N-representability conditions beyond T1 and T2: 7 electrons in 6 orbitals of the radical cation of molecular silicon dioxide with its Si–O3 bond stretched to 2.00 Å

O₂Si⁺, the radical cation of molecular silicon dioxide (SMILES O=[Si]=O, with its heavy atoms numbered from the left), with its Si–O3 bond stretched from 1.51 to 2.00 Å. Bond lengths in Å: O1–Si 1.51. We keep 7 electrons in 6 localized ROHF/6-31G* orbitals of the doublet, and freeze the other 22. Filled in the mean field: 1 = σ(Si–O3), 2 = s(O3), 3 = π(O1–Si). Half filled: 4 = p(O3). Empty: 5 = π*(O1–Si), 6 = σ*(Si–O3).

H = Σ h_pq E_pq + ½ Σ (pq|rs)(E_pq E_rs − δ_qr E_ps), where E_pq = a_p†a_q + b_p†b_q, and a and b annihilate up and down electrons. Our bounds are for this finite model, defined by these rounded integrals, with h_pq = h_qp, (pq|rs) = (qp|rs) = (rs|pq) and all others zero. Repulsion integrals under 3 were replaced by their mean field. All energies are in millihartree.
h11 = −3600, h22 = −4298, h33 = −2311, h44 = −3770, h55 = −2115, h66 = −3015, h12 = −338, h16 = 571, h26 = 56, h34 = −38, h35 = −8, h45 = −149
(11|11) = 603, (11|22) = 538, (11|33) = 212, (11|44) = 560, (11|55) = 304, (11|66) = 502, (22|22) = 831, (22|33) = 155, (22|44) = 769, (22|55) = 223, (22|66) = 495, (33|33) = 637, (33|44) = 163, (33|55) = 380, (33|66) = 258, (44|44) = 812, (44|55) = 237, (44|66) = 498, (55|55) = 372, (55|66) = 311, (66|66) = 459
(12|12) = 56, (14|14) = 34, (15|15) = 21, (16|16) = 151, (24|24) = 147, (25|25) = 4, (26|26) = 64, (35|35) = 91, (36|36) = 6, (45|45) = 12, (46|46) = 22, (56|56) = 34
(11|12) = 63, (11|16) = −98, (11|26) = −49, (11|34) = 11, (11|35) = −36, (11|45) = 25, (22|12) = −13, (22|16) = −215, (22|26) = 57, (22|34) = 13, (22|35) = −22, (22|45) = 70, (33|16) = 48, (33|26) = −22, (33|34) = −20, (33|35) = 142, (33|45) = −17, (44|12) = 37, (44|16) = −204, (44|34) = 14, (44|35) = −24, (44|45) = 71, (55|12) = 7, (55|16) = 54, (55|26) = −27, (55|34) = −3, (55|35) = 6, (55|45) = −13, (66|12) = 32, (66|16) = −79, (66|26) = −27, (66|34) = 6, (66|35) = −18, (66|45) = 22
(12|16) = −23, (12|26) = −56, (13|14) = 3, (13|15) = −5, (13|24) = 3, (13|36) = 3, (13|56) = −7, (14|15) = −7, (14|24) = 32, (14|25) = 5, (14|46) = −22, (14|56) = −13, (15|24) = −6, (15|25) = −4, (15|36) = −7, (15|46) = −5, (15|56) = 25, (16|26) = −5, (16|34) = −4, (16|35) = −7, (16|45) = −34, (24|25) = 21, (24|46) = −14, (24|56) = −9, (25|56) = −6, (26|45) = 5, (34|35) = −9, (36|56) = −8

We want a narrow window on the energy E of the lowest doublet. What should we reach for if even the three-index conditions T1 and T2 aren't enough? The variational 2-RDM (two-electron reduced density matrix) lower bound, or bootstrap, is a semidefinite program. Its unknowns are the one- and two-body moments (expectation values), and it minimizes ⟨H⟩ under conditions that the true state meets. The moments that it finds, the minimizer, need not be those of any state. They can be taken real, and averaged over spin rotations and the changes of orbitals' signs that leave H unchanged. For an open shell, averaging over rotations makes the program smaller but the bound weaker. We start with the sum rules ⟨N⟩ = 7, ⟨E_pq N⟩ = 7⟨E_pq⟩ and ⟨S²⟩ = ¾, and with ⟨O†O⟩ ≥ 0 for every O that removes two electrons (the P condition), adds two (Q) or moves one (G). Once we have added the three-index conditions, we set a target for the gap. At each step we try several further conditions, and keep the cheapest that meets the target, or else the cheapest that gains at least nine tenths as much as the best.

For orbital 1, say, α1 = a1†a1, β1 = b1†b1, α1′ = 1 − α1, n1 = E11, m1 = 2 − n1, q1 = n1 − 1, S1 is its spin, and z1, s1 and d1 project on zero, single and double occupation. A configuration lists the number of electrons in each orbital. The upper bound comes from a trial state, here the lowest doublet eigenvector, at −15854.606. Its main configurations, with their weights rounded down, are 222100 92.6%, 022102 3.3%, 220120 1.3%, 122101 0.86%, 112102 0.45%, 221110 0.39%. Numbers are computed in floating point unless they are called proved. Proved bounds are rounded outwards. Unproved energies and gains can be off by 1 in their last digit, as we round them so that they add up. Working uses the printed numbers, an expectation value given without working uses the unrounded moments, and a 0 may be a small number rounded.

P, Q and G give −15866.612, which leaves a gap of 12.006. We show a few of the moments, rounded, in units of 10⁻³. We mostly pick ones that differ a lot from the trial state's, or that a test below depends on.
moment | meaning | trial state | minimizer
m1m3 | holes in σ(Si–O3) times holes in π(O1–Si) | 6 | 65
m1n6 | holes in σ(Si–O3) times electrons in σ*(Si–O3) | 159 | 191
m3n6 | holes in π(O1–Si) times electrons in σ*(Si–O3) | 7 | 76
q4n6 | excess electrons in p(O3) times electrons in σ*(Si–O3) | −2 | 15
E64² | a pair from p(O3) to σ*(Si–O3) | 0 | −13
E41E64 | electrons from σ(Si–O3) to p(O3) and from p(O3) to σ*(Si–O3) | 124 | 163
E61E54 | electrons from σ(Si–O3) to σ*(Si–O3) and from p(O3) to π*(O1–Si) | 54 | 157
Against the trial state, the minimizer changes the terms of H that move no electrons by +17.02. Among the others, it saves most on moving two electrons from σ(Si–O3) and p(O3) to π*(O1–Si) and σ*(Si–O3) (−7.06), then an electron from σ(Si–O3) to σ*(Si–O3) (−5.49), then a pair from π(O1–Si) to π*(O1–Si) (−4.59).

Erdahl's T1 condition is ⟨O†O + OO†⟩ ≥ 0 for any sum O of products of three annihilators. The three-body terms cancel. T2 is like T1, but for products of a creator followed by two annihilators. The negative eigenvalues of the whole T1 matrix, over spin orbitals, add up to −318 in those units, with most weight on products of the orbitals 356 (17%), 146 (14%), 345 (9%) and 144 (6%). Those of T2 add up to −1501, led by 1†35 (5%), 1†36 (5%), 6†16 (5%) and 4†16 (4%).

To find the numbered tests, we scan thousands of simple inequalities at the minimizer, and pick a few that it breaks, favouring short ones with a large estimated gain. For contrast, we sometimes add one that it meets.

(1) This tests the amplitude for moving an electron from σ(Si–O3) to σ*(Si–O3) with the T2 operators u = a4†a1a6, v = b4†a1b1 and w = b4†a6b6, writing (u,v) for ⟨u†v + vu†⟩.
(u,u) = ⟨α1α4′α6 + α1′α4α6′⟩ = ⟨¼ m1 + ¼ n6 + ¼ m1q4 − ¼ m1n6 − ¼ q4n6 − ⅓ S1·S4 + ⅓ S1·S6 − ⅓ S4·S6⟩ = ¼(100) + ¼(109) + ¼(13) − ¼(191) − ¼(15) − ⅓(0) + ⅓(−5) − ⅓(6) ≈ 0.3
(v,v) = ⟨α1β1β4′ + α1′β1′β4⟩ = ⟨½ − ½ m1 − ½ q4 + z1 + ½ m1q4⟩ = 500 − ½(100) − ½(3) + 43 + ½(13) = 498
(w,w) = ⟨β4′α6β6 + β4α6′β6′⟩ = ⟨½ + ½ q4 − ½ n6 + d6 − ½ q4n6⟩ = 500 + ½(3) − ½(109) + 51 − ½(15) = 490.5
(u,v) = ⟨a6†b4†b1a4⟩ = ⟨⅙ E61 + ⅙ E61q4 + ⅓ E41E64⟩ = ⅙(13) + ⅙(8) + ⅓(163) ≈ 58
(u,w) = ⟨−a4†b6†b4a1⟩ = ⟨−⅙ E61 − ⅙ E61q4 − ⅓ E41E64⟩ = −⅙(13) − ⅙(8) − ⅓(163) ≈ −58
(v,w) = ⟨a6†b6†b1a1⟩ = ⟨½ E61²⟩ = ½(−375) = −187.5
For O = 11u − v + w, (O,O) = 121(0.3) + 498 + 490.5 − 22(58) + 22(−58) − 2(−187.5) ≈ −1152, which is impossible. The trial state gives 452.

(2) An orbital that is empty or doubly occupied acts as a spin ½ (Anderson's pseudospin), which adding a pair flips. W = ¼[(n4 − 1)(n6 − 1) − (E46² + E64²)] is a product of the pseudospins of p(O3) and σ*(Si–O3). It is ¼ or −¾ if neither is singly occupied, and otherwise 0. So W ≤ ¼(1 − s4).
⟨¼(1 − s4) − W⟩ = ⟨¼ + ¼ q4 − ¼ s4 − ¼ q4n6 + ½ E64²⟩ = 250 + ¼(3) − ¼(991) − ¼(15) + ½(−13) = −7.25, which is impossible. The trial state gives 1.2.

T2′ extends T2 by letting each of its two squares add its own single annihilators, on any of the same orbitals, to O.
Adding all of T1, which costs 2695, leaves 4.354. Adding all of T2′ as well, which costs 30201, leaves 0.436.

Step 1. Together they give −15855.042, which leaves a gap of 0.436. We set a target of 0.04. The unit is now 10⁻⁴.
moment | meaning | trial state | minimizer
m3n6 | holes in π(O1–Si) times electrons in σ*(Si–O3) | 67 | 126
S3·S4 | spin correlation of π(O1–Si) and p(O3) | 7 | −5
S4·S5 | spin correlation of p(O3) and π*(O1–Si) | −11 | −25
E53 | an electron from π(O1–Si) to π*(O1–Si) | −804 | −811
E61E54 | electrons from σ(Si–O3) to σ*(Si–O3) and from p(O3) to π*(O1–Si) | 535 | 565
Against the trial state, the minimizer changes the terms of H that move no electrons by +1.09. Among the others, it saves most on moving two electrons from σ(Si–O3) and p(O3) to π*(O1–Si) and σ*(Si–O3) (−0.20), then an electron from π(O1–Si) to π*(O1–Si) (−0.20), then a pair from π(O1–Si) to π*(O1–Si) (−0.16).

(3) An odd number of electrons in π(O1–Si), p(O3) and π*(O1–Si) leaves a net spin. With Y = m3 − q4 − n5 and T = S3 + S4 + S5, Y + 2Tz is odd, so its square is at least 1, and averaging over rotations gives 3Y² + 4T² ≥ 3.
⟨Y²⟩ = ⟨1 + m3 + n5 + 2 z3 − s4 + 2 d5 − 2 m3q4 − 2 m3n5 + 2 q4n5⟩ = 30
⟨T²⟩ = ⟨¾ s3 + ¾ s4 + ¾ s5 + 2 S3·S4 + 2 S3·S5 + 2 S4·S5⟩ = 7485
⟨3Y² + 4T² − 3⟩ = 3(30) + 4(7485) − 30000 = 30, so it holds. The trial state gives 170.

We can ask that a few orbitals have a positive reduced density matrix, with only the electron numbers and spins that the other orbitals can complete. Its higher moments are new unknowns, shared with any other condition on those orbitals. Three-positivity is ⟨O†O⟩ ≥ 0 for every O with terms of degree one and three, with the three-body moments as new unknowns.
A condition's cost is its number of Lagrange multipliers: one for an equation or inequality, and r(r + 1)/2 for each spin block with r rows, which makes 2034 for P, Q and G. Its least eigenvalue is that of its matrix at the current minimizer, in the moments' units, with a row for each distinct product of operators. Its gain is the rise in the bound when we add it and solve again. A density matrix has a row for each allowed state. Higher moments are chosen to make the least eigenvalue as large as possible, even where kept conditions share them.
To search for good orbitals for a type and size of condition, we find its least eigenvalue on up to 20 sets, and try those where it is lowest. Other candidates may just take the orbitals of a numbered test.
condition | cost | least eigenvalue | gain
density matrix of {3,4,5} | 104 | −0.01 | 0.001
density matrix of {1,3,4,5} | 846 | −0.07 | 0.031
density matrix of {1,3,5,6} | 846 | −0.11 | 0.055
density matrix of {3,4,5,6} | 846 | −0.08 | 0.032
density matrices of all triples | 2080 | −0.19 | 0.032
three-positivity on {1,3,4,5} | 5732 | −1.6 | 0.016
three-positivity on {1,3,4,5,6} | 21330 | −4.9 | 0.095
three-positivity on {2,3,4,5,6} | 21330 | −2.1 | 0.036
We keep three-positivity on {1,3,4,5,6}, and the gap falls to 0.341.

Step 2.
moment | meaning | trial state | minimizer
m3n6 | holes in π(O1–Si) times electrons in σ*(Si–O3) | 67 | 92
S3·S4 | spin correlation of π(O1–Si) and p(O3) | 7 | 0
S4·S5 | spin correlation of p(O3) and π*(O1–Si) | −11 | −21
E21 | an electron from σ(Si–O3) to s(O3) | 241 | 246
E53 | an electron from π(O1–Si) to π*(O1–Si) | −804 | −808

The Brillouin conditions are ⟨[H, E_pq]⟩ = 0, which holds in any eigenstate.
condition | cost | least eigenvalue | gain
Brillouin conditions | 15 | – | 0.000
density matrix of {1,2,4} | 104 | −0.01 | 0.003
density matrix of {1,2,4,5} | 846 | −0.01 | 0.020
density matrix of {1,2,4,6} | 846 | −0.04 | 0.043
density matrix of {1,3,5,6} | 846 | −0.01 | 0.027
density matrix of {1,4,5,6} | 846 | −0.03 | 0.028
three-positivity on {1,2,4,6} | 5732 | −0.32 | 0.017
three-positivity on {1,2,3,4,6} | 21330 | −0.35 | 0.031
three-positivity on {1,2,4,5,6} | 21330 | −0.55 | 0.174
We keep three-positivity on {1,2,4,5,6}, and the gap falls to 0.167.

Step 3. The unit is now 10⁻⁵.
moment | meaning | trial state | minimizer
m3n6 | holes in π(O1–Si) times electrons in σ*(Si–O3) | 669 | 797
S3·S4 | spin correlation of π(O1–Si) and p(O3) | 69 | 48
S4·S5 | spin correlation of p(O3) and π*(O1–Si) | −111 | −158
E21 | an electron from σ(Si–O3) to s(O3) | 2412 | 2436
E61 | an electron from σ(Si–O3) to σ*(Si–O3) | 1580 | 1576

condition | cost | least eigenvalue | gain
density matrix of {1,2,6} | 104 | 0.04 | 0.000
density matrix of {1,2,4,6} | 846 | 0.01 | 0.007
density matrix of {1,3,4,5} | 846 | 0.01 | 0.021
density matrix of {2,3,4,5} | 846 | 0.01 | 0.007
density matrix of {3,4,5,6} | 846 | 0.01 | 0.026
three-positivity on {3,4,5,6} | 5732 | 0.23 | 0.000
three-positivity on {1,2,3,4,6} | 21330 | −0.15 | 0.008
three-positivity on {1,2,3,5,6} | 21330 | −2.8 | 0.020
We keep the density matrix of {3,4,5,6}, and the gap falls to 0.141.

Step 4.
moment | meaning | trial state | minimizer
m1m3 | holes in σ(Si–O3) times holes in π(O1–Si) | 612 | 698
m3n6 | holes in π(O1–Si) times electrons in σ*(Si–O3) | 669 | 763
S3·S4 | spin correlation of π(O1–Si) and p(O3) | 69 | 54
S4·S5 | spin correlation of p(O3) and π*(O1–Si) | −111 | −139
E21 | an electron from σ(Si–O3) to s(O3) | 2412 | 2433
Against the trial state, the minimizer changes the terms of H that move no electrons by +0.485. Among the others, it saves most on moving an electron from σ(Si–O3) to σ*(Si–O3) (−0.099), then an electron from σ(Si–O3) to s(O3) (−0.090), then an electron from π(O1–Si) to π*(O1–Si) (−0.081).

condition | cost | least eigenvalue | gain
density matrix of {1,2,6} | 104 | 0.03 | 0.000
density matrix of {1,2,5,6} | 846 | 0.01 | 0.014
density matrix of {1,3,4,5} | 846 | 0.01 | 0.005
density matrix of {2,3,4,5} | 846 | 0.01 | 0.001
density matrix of {2,4,5,6} | 846 | 0.01 | 0.012
three-positivity on {1,2,5,6} | 5732 | 0.24 | 0.000
three-positivity on {1,2,3,5,6} | 21330 | −2.7 | 0.024
three-positivity on {2,3,4,5,6} | 21330 | 0.13 | 0.001
We keep three-positivity on {1,2,3,5,6}, and the gap falls to 0.117.

We stop here, at our limit of four steps.

These four additions cost 64836, and fall short of the target. Leaving out each addition in turn would lose 0.063, 0.159, 0.030 and 0.024. With our additions but without T2′, the gap would be 0.166. For the member of the multiplet with Sz = S, which S₊ annihilates, instead of the average over rotations, P, Q, G, T1 and T2′ alone would leave 0.082.

For the conditions that we kept, the Lagrange multipliers write H as a constant plus terms with nonnegative expectation values (a sum-of-squares certificate, too long to print). Rounding them and the trial state, checking in exact arithmetic and rounding the result outwards proves −15854.724 ≤ E ≤ −15854.606.
Evaluating the certificate in the trial state shows where the remaining gap is, rounded so as to add up: 0.032 in all of T2′, 0.036 in three-positivity on {1,3,4,5,6}, 0.037 in three-positivity on {1,2,4,5,6}, 0.003 in the density matrix of {3,4,5,6} and 0.009 in three-positivity on {1,2,3,5,6}. The other conditions have under 0.001 each.